Frustrating spins 1/2 on a 10-site fragment of the face-centred cubic lattice

All 10 sites have spin s = 1/2. H = Σ J Sᵢ·Sⱼ over 18 bonds:
J = 1 on 1–7, 1–8, 2–7, 2–9, 3–8, 4–9, 5–8, 5–10, 6–9, 6–10
J = x on 1–3, 2–4, 3–5, 4–6, 7–8, 7–9, 8–10, 9–10
As x rises from 0, bound the first point x* at which the ground state's total spin changes.

Bounds are rounded outwards (lower ones down, upper ones up), and the intercepts and slopes of the states' lines are rounded up. Percentages come from the printed bounds.

Write H = A + xB. For x ≤ 0, Lieb–Mattis applies to the sublattices {1…6} and {7,8,9,10}, of spins 6×1/2 = 3 and 4×1/2 = 2, so S = 1. Let E be the lowest energy with S = 1, and F that of the other 5 sectors. Certified diagonalization (<0.1 s) gives, at x = 0:
S | multiplets | energy ≥ | slope ⟨B⟩ ≤
0 | 42 | −3.871 | 0.952
1 | 90 | −4.213 | 1.456
2 | 75 | −3.272 | 1.438
3 | 35 | −1.853 | 1.313
4 | 9 | 0.259 | 1.820
The one sector left out has energy ≥ 2.499.

Split B into solvable pieces, with S(…) summing spins:
  S(7,10)·S(8,9) ≥ −1×(1 + 1) = −2
  S₃·S(1,5) ≥ −(1/2)×(1 + 1) = −1; likewise S₄·S(2,6)
So B ≥ −2 − 2×1 = −4. By Weyl, F ≥ −3.871 − 4x while E's state at x = 0 gives E ≤ −4.212 + 1.456x, so x* ≥ 0.341/5.456 ≥ 0.0625.

E and F are concave, so they lie above their chords and below their states' lines ⟨A⟩ + x⟨B⟩. The spin holds while one of E's lines is under F's chords, and has changed once one of F's lines is under E's chords. A coarse scan first finds the spin changed at x = 0.5, so start there.
x = 0.5: E ≥ −3.651 with line −3.922 + 0.544x, and F ≥ −3.701 (S = 0) with line −3.44 − 0.521x.
  −4.212 + 1.456x minus F's chord is −0.341 at 0 and 0.217 at 0.5, so x* ≥ 0.5×0.341/0.558 ≥ 0.30.
  −3.44 − 0.521x minus E's chord is 0.773 at 0 and −0.0495 at 0.5, so x* ≤ 0.5×0.773/0.8225 ≤ 0.47.
x = 0.4: E ≥ −3.723 with line −4.072 + 0.875x, and F ≥ −3.672 (S = 0) with line −3.636 − 0.086x.
  [0, 0.4] is safe: at worst, at 0.4, −3.722 < −3.672.
  −4.072 + 0.875x minus F's chord is −0.05 at 0.4 and 0.0665 at 0.5, so x* ≥ 0.4 + 0.1×0.05/0.1165 ≥ 0.442.
  −3.44 − 0.521x minus E's chord is 0.0746 at 0.4 and −0.0495 at 0.5, so x* ≤ 0.4 + 0.1×0.0746/0.1241 ≤ 0.461.
x = 0.47: E ≥ −3.6688 with line −3.9781 + 0.6585x, and F ≥ −3.6875 (S = 0) with line −3.5087 − 0.38x.
  −3.9781 + 0.6585x minus F's chord is −0.0427 at 0.4 and 0.018895 at 0.47, so x* ≥ 0.4 + 0.07×0.0427/0.061595 ≥ 0.4485.
  −3.5087 − 0.38x minus E's chord is 0.0623 at 0.4 and −0.0185 at 0.47, so x* ≤ 0.4 + 0.07×0.0623/0.0808 ≤ 0.4540.
x = 0.45: E ≥ −3.6826 with line −4.0097 + 0.727x, and F ≥ −3.6808 (S = 0) with line −3.5497 − 0.291x.
  [0.4, 0.45] is safe: at worst, at 0.45, −3.682 < −3.681.
  −4.0097 + 0.727x minus F's chord is −0.00175 at 0.45 and 0.01949 at 0.47, so x* ≥ 0.45 + 0.02×0.00175/0.02124 ≥ 0.4516.
  −3.5497 − 0.291x minus E's chord is 0.00195 at 0.45 and −0.01767 at 0.47, so x* ≤ 0.45 + 0.02×0.00195/0.01962 ≤ 0.4520.

So 0.4516 ≤ x* ≤ 0.4520. The width is 0.089% of the lower end, and Weyl's bound reached 14% of that end. To first order in x, S = 0 would cross at (−3.871 + 4.213)/(1.456 − 0.952) ≈ 0.679. Classical spins start to cant near 0.276. Further diagonalization finds a ground state with S = 0 at x = 0.453, 0.5, 1, 1.5, 2, 3, 5 and 10.